OHe⁹⁺ at a bond length of 0.8, 5gπ state: a lower bound for an excited state, by cutting at its nodes

An electron moves around two fixed nuclei on the z axis: A, of charge 8, at z = −0.4, and B, of charge 2, at z = 0.4. Its distances are a from A and b from B. In atomic units, without the constant Coulomb energy between A and B,
  H = −∇²/2 + V, with V = −8/a − 2/b.
Use the prolate spheroidal coordinates λ = 5(a + b)/4 and μ = 5(a − b)/4, and let p = λ² − μ², so that λ ≥ 1, −1 ≤ μ ≤ 1 and V = 15μ/p − 25λ/p. The eigenfunctions with angular momentum 1 about the axis can be taken to be (x + iy) times a function of λ times a function of μ. E is the energy of the one with no nodes in λ and three nodes in μ, named here by its united-atom limit. Numerically, E ≈ −2.02047 (computed). The task is to prove E ≥ −2.03 without a basis set.

With the factor x + iy taken out, 0.32p(H + 2.03) acts as the sum of
  L = −(λ² − 1)∂²/∂λ² − 4λ∂/∂λ + 0.6496λ² − 8λ and
  M = −(1 − μ²)∂²/∂μ² + 4μ∂/∂μ + 4.8μ − 0.6496μ².
Let F be L's eigenvalue with no nodes, and G be M's with three nodes. If −2.03 is replaced by a higher energy, F + G falls, because p > 0, and it vanishes at E. So the claim is that F + G ≥ 0. Numerically F ≈ −17.712 and G ≈ 17.815, so the two lower bounds can afford to lose 0.103 between them.

To bound an eigenvalue with n nodes, cut the range at any n points. Vanishing there is n conditions, so by the min–max principle the eigenvalue is at least the lowest of the pieces' own lowest eigenvalues, for functions that vanish at the cuts. Nothing is lost if the cuts are at the true nodes. By Barta's inequality, a piece's lowest eigenvalue is at least the infimum of w = Lφ/φ, or Mφ/φ, for any smooth φ that is positive inside it. Take φ to be exp(−S) times a factor that vanishes at the cuts, with separate coefficients in S on each piece. Each round works on one variable, and first tries moving its cuts, if any are free to move. If there are none, or that wins back too little of the loss, it adds a term instead. The terms to try are drawn at random from a short list, with some constants sized from the computed mean of λ. They are judged by the total over the pieces, since moving the cuts can share out a gain. Optimized values are only computed. The losses come from the printed numbers, as does the final percentage, which is rounded up.

λ needs no cut.
On λ ≥ 1, with φ = exp(−αλ),
  w = −α²(λ² − 1) + (4α − 8)λ + 0.6496λ².
The best choice is α ≈ 0.332, for which inf w ≈ −20.52.

First cut μ at the nodes of the united atom's spherical harmonic, μ = −0.65, 0 and 0.65.
On −1 ≤ μ ≤ −0.65, with φ = (−0.65 − μ) exp(−αμ),
  w = −α²(1 − μ²) + (4.8 − 4α)μ − 0.6496μ² − 2α(1 − μ²)/(−0.65 − μ) − 4μ/(−0.65 − μ).
The best choice is α ≈ 1.84, for which inf w ≈ 12.7.
On −0.65 ≤ μ ≤ 0, with φ = −μ(0.65 + μ) exp(−αμ),
  w = −α²(1 − μ²) + (4.8 − 4α)μ − 0.6496μ² + (−2 + 2.6μ + 10μ²)/(μ(0.65 + μ)) − 2α(1 − μ²)(−0.65 − 2μ)/(μ(0.65 + μ)).
The best choice is α ≈ 1.06, for which inf w ≈ 15.7.
On 0 ≤ μ ≤ 0.65, with φ = μ(0.65 − μ) exp(−αμ),
  w = −α²(1 − μ²) + (4.8 − 4α)μ − 0.6496μ² − (−2 − 2.6μ + 10μ²)/(μ(0.65 − μ)) + 2α(1 − μ²)(0.65 − 2μ)/(μ(0.65 − μ)).
The best choice is α ≈ −0.836, for which inf w ≈ 18.9.
On 0.65 ≤ μ ≤ 1, with φ = (μ − 0.65) exp(−αμ),
  w = −α²(1 − μ²) + (4.8 − 4α)μ − 0.6496μ² + 2α(1 − μ²)/(μ − 0.65) + 4μ/(μ − 0.65).
The best choice is α ≈ −1.60, for which inf w ≈ 20.9.

Round 1. The bounds lose 2.8 on F and 5.1 on G, so work on G. The lowest piece is −1 ≤ μ ≤ −0.65. A piece's level rises as it shrinks, so adjust the cuts numerically, towards equal bounds. Rounded, the new cuts are at μ = −0.714, −0.117 and 0.575, and inf w on the pieces is 17.11, 17.15, 17.12 and 17.15.

Round 2. The bounds lose 2.8 on F and 0.71 on G, so work on F. The best S is about 0.33λ, for which w is −7.1, −12.8, −19.3, −9.9 and 116.6 at λ = 1.2, 2.4, 4.7, 10.6 and 22.1. Try another term in S:
  term | inf w
  1/(5 + λ) | −17.970
  λ³ | not tried, as it would send w to −∞ for large λ
  ln(λ) | −17.719
Keep ln(λ), so that S = αλ + β ln(λ).

Round 3. The bounds lose 0.007 on F and 0.71 on G, so work on G. An attempt to move the cuts gains little. The piece whose bound is furthest below its own computed level is −0.117 ≤ μ ≤ 0.575, where the best S is about −0.5μ, for which w is 47.70, 18.89, 17.12, 17.86 and 22.39 at μ = −0.08, 0.07, 0.23, 0.38 and 0.52. Try another term in S:
  term | inf w on each piece
  1/(2 − μ) | 17.52, 17.89, 17.61, 17.45
  ln(2 − μ) | 17.51, 17.84, 17.68, 17.48
  μ³ | 17.47, 17.55, 17.47, 17.50
  1/(2 + μ) | 17.43, 17.55, 18.10, 17.58
Keep 1/(2 + μ), which has the highest total, so that S = αμ + β/(2 + μ).

Round 4. The bounds lose 0.007 on F and 0.39 on G, so work on G. The lowest piece is −1 ≤ μ ≤ −0.714. A piece's level rises as it shrinks, so adjust the cuts numerically, towards equal bounds. Rounded, the new cuts are at μ = −0.7166, −0.1226 and 0.5767, and inf w on the pieces is 17.658, 17.650, 17.655 and 17.653.

Round 5. The bounds lose 0.007 on F and 0.17 on G, so work on G. An attempt to move the cuts gains little. The piece whose bound is furthest below its own computed level is −0.7166 ≤ μ ≤ −0.1226, where the best S is about 1.888μ + 1.03/(2 + μ), for which w is 18.42, 18.06, 17.67, 18.20 and 27.06 at μ = −0.69, −0.56, −0.42, −0.29 and −0.17. Try another term in S:
  term | inf w on each piece
  μ² | 17.778, 18.005, 17.784, 17.687
  1/(2 − μ) | 17.781, 18.029, 17.771, 17.684
  μ⁶ | 17.779, 17.937, 17.729, 17.683
Keep 1/(2 − μ), which has the highest total, so that S = αμ + β/(2 + μ) + γ/(2 − μ).

Round 6. The bounds lose 0.007 on F and 0.13 on G, so work on G. The lowest piece is 0.5767 ≤ μ ≤ 1. A piece's level rises as it shrinks, so adjust the cuts numerically, towards equal bounds. Rounded, the new cuts are at μ = −0.71679, −0.11913 and 0.57937, and inf w on the pieces is 17.798, 17.799, 17.798 and 17.798.

The bounds are now about −17.719 and 17.798, whose sum is safely positive. So it is enough to prove F ≥ −17.76 and G ≥ 17.76. On each piece, try subsets of the terms, and keep the fewest that leave room for rounding. Round their coefficients one at a time, optimizing the rest again. With these rounded coefficients, each piece's inequality is one for a polynomial on an interval, and is proved by Bernstein subdivision:
  λ ≥ 1: φ = exp(−S) with S = 0.8λ − 2.88 ln(λ) gives w ≥ −17.76
  −1 ≤ μ ≤ −0.71679: φ = (−0.71679 − μ) exp(−S) with S = −1.35μ − 0.3/(2 + μ) + 30/(2 − μ) gives w ≥ 17.76
  −0.71679 ≤ μ ≤ −0.11913: φ = (0.71679 + μ)(−0.11913 − μ) exp(−S) with S = −0.32/(2 + μ) + 8/(2 − μ) gives w ≥ 17.76
  −0.11913 ≤ μ ≤ 0.57937: φ = (0.11913 + μ)(0.57937 − μ) exp(−S) with S = 1.18μ + 7.5/(2 + μ) − 0.8/(2 − μ) gives w ≥ 17.76
  0.57937 ≤ μ ≤ 1: φ = (μ − 0.57937) exp(−S) with S = 1.6μ + 21/(2 + μ) − 0.3/(2 − μ) gives w ≥ 17.76
Hence F + G ≥ 0, and E ≥ −2.03, which is within 0.48% of the computed E.